The saturation field of the spin-1 XXZ comb

Each cell n ∈ ℤ has spins aₙ and bₙ of length 1 (ħ = 1), and

H = H₀ − h Sᶻ_total, with H₀ = Σₙ [−(aˣₙaˣₙ₊₁ + aʸₙaʸₙ₊₁) − 0.25 aᶻₙaᶻₙ₊₁ + aˣₙbˣₙ + aʸₙbʸₙ + 0.25 aᶻₙbᶻₙ].

Bracket h_sat, the least h at which the polarized state is a ground state.

Upper bounds are rounded up.

The polarized state has ⟨H₀⟩ = −0.25 × 1 + 0.25 × 1 = 0 per cell. A magnon (one spin lowered by a step) of momentum k costs an eigenvalue of h + T, where the Hermitian matrix T has

T_aa = 0.25 − 2 cos k, T_bb = −0.25, T_ab = 1.

With u = cos k, det(h + T) = h² − 2uh + 0.5u − 1.0625. This is (h − 2.25)(h + 0.25) at k = 0 and h² + 2h − 1.5625 at k = π. Over all k, the largest root in h occurs at k = 0. Below it a magnon lowers the energy, so h_sat ≥ h₁ = 2.25, where det(h + T) = −4(u − 1).

For each spin let ν = s − Sᶻ and β = S⁺/√(2s). Then, summing the quadratic form over sites, H = const + β†(h + T)β + V, with

V = Σₙ [−0.25 ν(aₙ)ν(aₙ₊₁) + 0.25 ν(aₙ)ν(bₙ) + (h + 0.25) ν(aₙ)(ν(aₙ) − 1)/2 + (h − 0.25) ν(bₙ)(ν(bₙ) − 1)/2].

At h = 2.25, with |A|² = A†A, β†(h + T)β = Σₙ [(1/2) |a⁺ₙ − a⁺ₙ₊₁|² + (1/4) |a⁺ₙ + 2b⁺ₙ|²]. Magnons attract through ν(aₙ)ν(aₙ₊₁), so h₁ might not suffice.

From above, H is the sum of the translates of

K = −(aˣ₁aˣ₂ + aʸ₁aʸ₂) − (1/4) aᶻ₁aᶻ₂ + aˣ₁bˣ₁ + aʸ₁bʸ₁ + (1/4) aᶻ₁bᶻ₁ − h[(1/2) (aᶻ₁ + aᶻ₂) + bᶻ₁],

whose polarized state lies below all its states with 1, 2, 3 and 4 magnons beyond h ≈ 2.35303, 1.849, 1.311 and 0.865 respectively (no larger number needs more than the highest of these), so h_sat ≤ 2.354. Adding to K the best terms that cancel between translates gives 2.25001.

So 2.25 ≤ h_sat ≤ 2.25001, which is within 0.00001 of h₁. The upper bound comes from K with the best terms added, by a separate certificate that is not printed.

With coupling g on aᶻₙbᶻₙ, the cluster a₁…a₃ confirms each h₁ as h_sat to 0.00001:

g | h₁ | reached at
0.125 | 2.125 | k = 0
0.375 | 2.375 | k = 0
0.5 | 2.5 | k = 0
0.75 | 2.75 | k = 0
1 | 3 | k = 0